Low levels of the isochrone potential, bounded by tangent power laws

In the continuum in three dimensions, H = −½∇² + V(r) (ħ = 1, unit mass), with V(r) = −100/(1 + √(1 + r²)). A level (n,ℓ) has n radial nodes and angular momentum ℓ. Bound (0,0), (0,1), (1,0), (0,2), (1,2), (0,4), (2,1), (1,3) and (3,0), with errors relative to each level's binding energy.

Bounds are rounded outwards (lower ones down, upper ones up). Errors and gaps come from the printed numbers.

Here V′ = 100r/((1 + √(1 + r²))²√(1 + r²)) is positive, and V″ = −100(−1 − √(1 + r²) + 2r²√(1 + r²))/((1 + r²)^(3/2) (1 + √(1 + r²))³). If V is a convex function of h(r), each tangent c + a h lies below V and bounds every level from below, by min–max. Concavity gives upper bounds. Any contact radius t is valid. The tables round the best t, and give the tangent's a and c, the level in the potential a h, and the bound that results. Errors are measured from the middle of the node count's intervals, in the last table.

For h = −1/r, rV″ + 2V′ = 100r(3 + 2r² + 3√(1 + r²))/((1 + r²)^(3/2) (1 + √(1 + r²))³) is positive, so V is convex in h. Then a = 100t³/((1 + √(1 + t²))²√(1 + t²)) and c = −100/((1 + √(1 + t²))√(1 + t²)). The Coulomb levels give E ≥ c − 0.5a²/N², with N = n + ℓ + 1. This is best where t³V′ = 100t⁴/((1 + √(1 + t²))²√(1 + t²)) equals N².
level | N | t | a | c | level of a h | lower | error
(0,0) | 1 | 0.47 | 2.121 | −43.00 | −2.25 | −45.3 | 4.6%
(0,1) | 2 | 0.7 | 5.698 | −36.89 | −4.06 | −41.0 | 4.2%
(1,0) | 2 | 0.7 | 5.698 | −36.89 | −4.06 | −41.0 | 13%
(0,2) | 3 | 0.9 | 9.851 | −31.69 | −5.39 | −37.1 | 3.7%
(1,2) | 4 | 1.1 | 14.48 | −27.052 | −6.552 | −33.7 | 11%
(0,4) | 5 | 1.3 | 19.218 | −23.094 | −7.387 | −30.49 | 3.0%
(2,1) | 4 | 1.1 | 14.48 | −27.052 | −6.552 | −33.7 | 19%
(1,3) | 5 | 1.3 | 19.22 | −23.09 | −7.39 | −30.5 | 9.5%
(3,0) | 4 | 1.1 | 14.48 | −27.052 | −6.552 | −33.7 | 27%

For h = r², rV″ − V′ = −100r³(1 + 3√(1 + r²))/((1 + r²)^(3/2) (1 + √(1 + r²))³) is negative, so V is concave in h. Then a = 50/((1 + √(1 + t²))²√(1 + t²)) and c = −50(2 + 3t² + 2√(1 + t²))/((1 + √(1 + t²))²√(1 + t²)). The oscillator gives E ≤ c + M√(0.5a), with M = 4n + 2ℓ + 3. This is best where t³V′ = 100t⁴/((1 + √(1 + t²))²√(1 + t²)) equals 0.25M².
level | M | t | a | c | level of a h | upper | error
(0,0) | 3 | 0.59 | 9.221 | −49.483 | 6.442 | −43.04 | 0.64%
(0,1) | 5 | 0.8 | 7.507 | −48.652 | 9.687 | −38.96 | 1.0%
(1,0) | 7 | 1 | 6.0660 | −47.487 | 12.191 | −35.29 | 2.6%
(0,2) | 7 | 1 | 6.0660 | −47.487 | 12.191 | −35.29 | 1.4%
(1,2) | 11 | 1.4 | 3.927 | −44.45 | 15.41 | −29.0 | 4.6%
(0,4) | 11 | 1.4 | 3.9268 | −44.455 | 15.413 | −29.04 | 1.9%
(2,1) | 13 | 1.61 | 3.147 | −42.70 | 16.31 | −26.3 | 7.3%
(1,3) | 13 | 1.61 | 3.147 | −42.70 | 16.31 | −26.3 | 5.6%
(3,0) | 15 | 1.83 | 2.519 | −40.85 | 16.83 | −24.0 | 9.3%

A validated node count gives the true levels. They are shown with the gap between the best bounds above, the uncertified mean radius, and the local power 1 + rV″/V′ there:
level | E between | envelope gap | ⟨r⟩ | power
(0,0) | −43.316 and −43.315 | 5.2% | 0.564 | 1.50
(0,1) | −39.362 and −39.361 | 5.2% | 0.789 | 1.19
(1,0) | −36.239 and −36.238 | 16% | 0.970 | 0.95
(0,2) | −35.777 and −35.776 | 5.1% | 0.995 | 0.92
(1,2) | −30.409 and −30.408 | 15% | 1.39 | 0.51
(0,4) | −29.604 and −29.603 | 4.9% | 1.40 | 0.50
(2,1) | −28.381 and −28.380 | 26% | 1.58 | 0.36
(1,3) | −27.855 and −27.854 | 15% | 1.60 | 0.34
(3,0) | −26.46 and −26.45 | 37% | 1.79 | 0.21

Of the eight steps between these levels in order of energy, the envelopes prove (0,0) < (0,1) and (0,2) < (1,2). Convexity in −1/r itself (Baumgartner–Grosse–Martin) puts (1,0) above (0,1), (2,1) above (1,2), (1,3) above (0,4) and (3,0) above (2,1), in fact by 3.1, 2.0, 1.7 and 1.9. Concavity in r² puts (1,0) below (0,2), (1,2) below (0,4) and (2,1) below (1,3), in fact by 0.46, 0.81 and 0.53.